Three-spin clusters in a Heisenberg magnet on a graph of six sites and twelve bonds

Site i has spin sᵢ and spin vector Sᵢ (ħ = 1). Enclose the lowest eigenvalue E₀ of
  (a) H = −S₁·S₂ + 4S₁·S₃ − S₂·S₃ − S₂·S₄ + 2S₂·S₅ + 2S₂·S₆ + 4S₃·S₄ − S₃·S₅ − S₃·S₆ + 4S₄·S₅ + 4S₄·S₆ + 4S₅·S₆, with all spins 1/2
  (b) H = S₁·S₂ + S₁·S₃ + S₂·S₃ + S₂·S₄ + S₂·S₅ + S₂·S₆ + S₃·S₄ + S₃·S₅ + S₃·S₆ + 2S₄·S₅ + 2S₄·S₆ + 2S₅·S₆, with all spins 1/2

Bounds are rounded outwards (lower ones down, upper ones up). Percentages come from the rounded numbers as printed.

(a) Giving each term its own lowest eigenvalue, E₀ ≥ −77/4. On the doublets of three spins ½, the swaps 2Sᵢ·Sⱼ + ½ act as reflections in mirrors 60° apart. So a cluster with couplings u, v, w has the levels −(u + v + w)/4 ± R/2, with R² = u² + v² + w² − uv − uw − vw, and a quartet at (u + v + w)/4. Split H into these parts:
  −S₁·S₂ + (1/4)S₁·S₃ − (1/4)S₂·S₃ has R² = 1 + 1/16 + 1/16 + 1/4 − 1/4 + 1/16 = 19/16, minimum 1/4 − √19/8
  (15/4)S₁·S₃ + (15/4)S₃·S₄ has R² = 225/16 + 225/16 − 225/16 = 225/16, minimum −15/4
  −(1/4)S₂·S₃ − S₂·S₄ + (1/4)S₃·S₄ has R² = 1/16 + 1 + 1/16 − 1/4 + 1/16 + 1/4 = 19/16, minimum 1/4 − √19/8
  −(1/4)S₂·S₃ + (1/4)S₂·S₅ − S₃·S₅ has R² = 1/16 + 1/16 + 1 + 1/16 − 1/4 + 1/4 = 19/16, minimum 1/4 − √19/8
  −(1/4)S₂·S₃ + (1/4)S₂·S₆ − S₃·S₆ has R² = 19/16, minimum 1/4 − √19/8
  (7/4)S₂·S₅ + (7/4)S₂·S₆ has R² = 49/16 + 49/16 − 49/16 = 49/16, minimum −7/4
  4S₄·S₅ + 4S₄·S₆ + 4S₅·S₆ has R² = 16 + 16 + 16 − 16 − 16 − 16 = 0, minimum −3
The shared terms add up: 1/4 + 15/4 = 4 for S₁·S₃; −1/4 − 1/4 − 1/4 − 1/4 = −1 for S₂·S₃; 15/4 + 1/4 = 4 for S₃·S₄; 1/4 + 7/4 = 2 for S₂·S₅, S₂·S₆. So E₀ ≥ −15/2 − √19/2 ≥ −9.6795.

For an upper bound, take 3a + 2b − 2c + d, where a = (1,3)(2,5)(4,6), b = (1,3)(2,6)(4,5), c = (1,5)(2,6)(3,4), d = (1,6)(2,3)(4,5) are products of singlets (↑↓ − ↓↑)/√2. Between two of them, Sᵢ·Sⱼ is −3/4 or 3/4 times the overlap if their bonds link i to j in an odd or even number of steps, and otherwise 0. So
  ⟨a|H|a⟩ = (3/4)(−4 − 2 − 4) = −15/2
  ⟨a|b⟩ = 1/2, ⟨a|H|b⟩ = (3/8)(−4 − 1 − 2 − 2 − 4 − 4 + 4) = −39/8
  ⟨a|c⟩ = −1/4, ⟨a|H|c⟩ = (−3/16)(−1 − 4 + 1 − 1 − 2 − 2 − 4 − 1 − 1 − 4 − 4 + 4) = 57/16
  ⟨a|d⟩ = 1/4, ⟨a|H|d⟩ = (3/16)(−1 − 4 + 1 − 1 − 2 − 2 − 4 − 1 − 1 − 4 − 4 + 4) = −57/16
  ⟨b|H|b⟩ = (3/4)(−4 − 2 − 4) = −15/2
  ⟨b|c⟩ = −1/2, ⟨b|H|c⟩ = (−3/8)(−4 − 2 − 4 − 1 − 4) = 45/8
  ⟨b|d⟩ = 1/2, ⟨b|H|d⟩ = (3/8)(−1 − 4 + 1 − 2 − 1 − 4) = −33/8
  ⟨c|H|c⟩ = (3/4)(−2 − 4) = −9/2
  ⟨c|d⟩ = −1/4, ⟨c|H|d⟩ = (−3/16)(−1 − 4 + 1 − 1 − 2 − 2 − 4 − 1 − 1 − 4 − 4 + 4) = 57/16
  ⟨d|H|d⟩ = (3/4)(1 − 4) = −9/4
and ⟨H⟩ = [9·(−15/2) + 12·(−39/8) − 12·(57/16) + 6·(−57/16) + 4·(−15/2) − 8·(45/8) + 4·(−33/8) + 4·(−9/2) − 4·(57/16) − 9/4]/[9 + 12·(1/2) − 12·(−1/4) + 6·(1/4) + 4 − 8·(−1/2) + 4·(1/2) + 4 − 4·(−1/4) + 1] = −2529/284 ≤ −8.9049.

Hence −9.6795 ≤ E₀ ≤ −8.9049, a gap of 8.7% of the trial energy's depth below the spectrum's mean (at 0). Numerically (uncertified) E₀ ≈ −8.9476, so the lower bound has 94% of the slack.

(b) Term by term, E₀ ≥ −45/4. Split H into these parts:
  S₁·S₂ + S₁·S₃ + S₂·S₃ has R² = 1 + 1 + 1 − 1 − 1 − 1 = 0, minimum −3/4
  (1/2)S₂·S₄ + (1/2)S₂·S₅ + (1/2)S₄·S₅ has R² = 1/4 + 1/4 + 1/4 − 1/4 − 1/4 − 1/4 = 0, minimum −3/8
  (1/2)S₂·S₄ + (1/2)S₂·S₆ + (1/2)S₄·S₆ has R² = 0, minimum −3/8
  (1/2)S₂·S₅ + (1/2)S₂·S₆ + (1/2)S₅·S₆ has R² = 0, minimum −3/8
  (1/2)S₃·S₄ + (1/2)S₃·S₅ + (1/2)S₄·S₅ has R² = 0, minimum −3/8
  (1/2)S₃·S₄ + (1/2)S₃·S₆ + (1/2)S₄·S₆ has R² = 0, minimum −3/8
  (1/2)S₃·S₅ + (1/2)S₃·S₆ + (1/2)S₅·S₆ has R² = 0, minimum −3/8
  S₄·S₅ + S₄·S₆ + S₅·S₆ has R² = 0, minimum −3/4
Here 1/2 + 1/2 = 1 for S₂·S₄, S₂·S₅, S₂·S₆, S₃·S₄, S₃·S₅, S₃·S₆; 1/2 + 1/2 + 1 = 2 for S₄·S₅, S₄·S₆, S₅·S₆. So E₀ ≥ −15/4 = −3.75.

For an upper bound, take the state with
  S₁ + S₆ (spin 1) and S₂ + S₃ (spin 1) coupled to spin 0, with scalar product −2
  the singlet S₄·S₅ = −3/4
In a group of sites at its largest spin p, Sᵢ acts as sᵢ/p times the group's spin, and an inner bond gives sᵢsⱼ. A bond between separate factors of the state gives ⟨Sᵢᶻ⟩⟨Sⱼᶻ⟩. This gives ⟨H⟩ = −1/2 − 1/2 + 1/4 − 1/2 − 1/2 + 2·(−3/4) = −13/4 = −3.25.

Hence −3.75 ≤ E₀ ≤ −3.25, a gap of 15% of the trial energy's depth below the spectrum's mean (at 0). Numerically E₀ ≈ −3.2500, so the lower bound has all of the slack.